Freezing one spin at a time: a lower bound for a six-site cluster with nine bonds in the attractive Hubbard model

The six sites have one orbital each, and the nine bonds are 1–2–3–4–5, 1–3, 1–5, 1–6, 2–6 and 3–6. The Hamiltonian is H = −t Σ hᵢⱼ + U Σ nᵢ↑nᵢ↓, where hᵢⱼ = Σσ (c†ᵢσ cⱼσ + h.c.) hops along a bond. Here t = 1 and U = −4, so energies are in units of t.

We bound E₀, the lowest energy of this finite lattice model with four electrons, from below using only 6×6 matrices.

Bounds are rounded outwards (lower ones down, upper ones up), unless marked “about”. Gaps and percentages come from the printed numbers.

The one-electron levels are −3.236, −1, 0, 1, 1.236 and 2, so four free electrons close a shell below a gap of 1.000. Minimizing the one-body part and the interaction separately gives about −16.47. From above, the best determinant found gives −11.888 and a numerical eigenvector of spin 0 over 225 determinants gives E₀ ≤ −12.634, a correlation energy of 0.746.

Every multiplet has a state with two electrons of each spin. Write H = H↑ + H↓, where H↑ has the up spins' one-body terms and half of the interaction. The down electrons don't move in H↑ (a Falicov–Kimball model), so its minimum is found by freezing them on two sites, lowering those by 2, and filling the lowest two levels. H↓ has the same minimum. There are 15 patterns, in 7 symmetry classes, and all were bounded in interval arithmetic in <0.01 s. A bond is cut if just one of its ends holds a frozen electron.

frozen on | equivalent patterns | bonds cut | moving electrons there | energy ≥
{2, 4} | 4 | 5 | 1.35 | −6.4021
{1, 4} | 2 | 6 | 1.39 | −6.3933
{3, 4} | 2 | 4 | 1.30 | −6.3010
{4, 5} | 1 | 2 | 0.97 | −6.1249
{1, 2} | 4 | 5 | 1.27 | −5.8846
{1, 3} | 1 | 6 | 1.56 | −5.8638
{2, 6} | 1 | 4 | 0.82 | −5.6814

With {2, 4} frozen, the filled levels are −3.950 and −2.452, and the next is −0.431. Before rounding, the filled levels add up to the table's first energy, so E₀ ≥ 2×(−6.4021) = −12.8042. That closes 96% of the distance from −16.47 to the upper bound and leaves 23% of the correlation energy.

Nothing yet makes the frozen and the moving electrons share one density, as the two spins do at Sᶻ = 0 in any multiplet. Adding Σ wᵢ(nᵢ↑ − nᵢ↓) to H↑ and subtracting it from H↓ leaves H unchanged, and keeps the halves mirror images. A moving electron now pays wᵢ and a frozen one −wᵢ. The table gives mean densities per spin and site for the pattern above, each rounded on its own, and tuned values of w, with w₁ = 0.

equivalent sites | frozen | moving | trial state | w
1, 3 | 0 | 0.18 | 0.25 | 0
2, 6 | 1/2 | 0.36 | 0.28 | 0.03
4, 5 | 1/2 | 0.46 | 0.47 | −0.76

lowest patterns now | bonds cut | filled levels' sum ≥ | Σw over the pattern | energy ≥
{1, 4} | 6 | −7.1279 | −0.76 | −6.3679
{2, 4} | 5 | −7.0959 | −0.73 | −6.3659
{1, 2} | 5 | −6.3342 | 0.03 | −6.3642
{2, 6} | 4 | −6.2928 | 0.06 | −6.3528
{3, 4} | 4 | −7.0135 | −0.76 | −6.2535
{1, 3} | 6 | −6.1249 | 0 | −6.1249

So E₀ ≥ 2×(−6.3679) = −12.7358, and the gap shrinks by 40%, to 14% of the correlation energy. For other U and electron numbers N the same steps give:

U | N | a lowest pattern at w = 0 | bonds cut | E₀ ≥ | with tuned w | E₀ ≤ (determinant)
0.5 | 4 | {1, 3} | 6 | −8.230 | −8.145 | −8.117
2 | 4 | {1, 3} | 6 | −7.583 | −7.408 | −7.069
4 | 4 | {1, 3} | 6 | −6.899 | −6.820 | −6.103
8 | 4 | {3, 4} | 4 | −6.226 | −6.187 | −4.764
16 | 4 | {3, 4} | 4 | −5.722 | −5.667 | −3.838
−4 | 2 | {1} | 4 | −7.915 | −7.771 | −7.348
−4 | 6 | {1, 4, 5} | 4 | −16.870 | −16.588 | −15.850
−4 | 8 | {2, 4, 5, 6} | 6 | −19.728 | −19.412 | −18.663
−4 | 10 | {1, 2, 4, 5, 6} | 4 | −22.087 | −21.935 | −21.474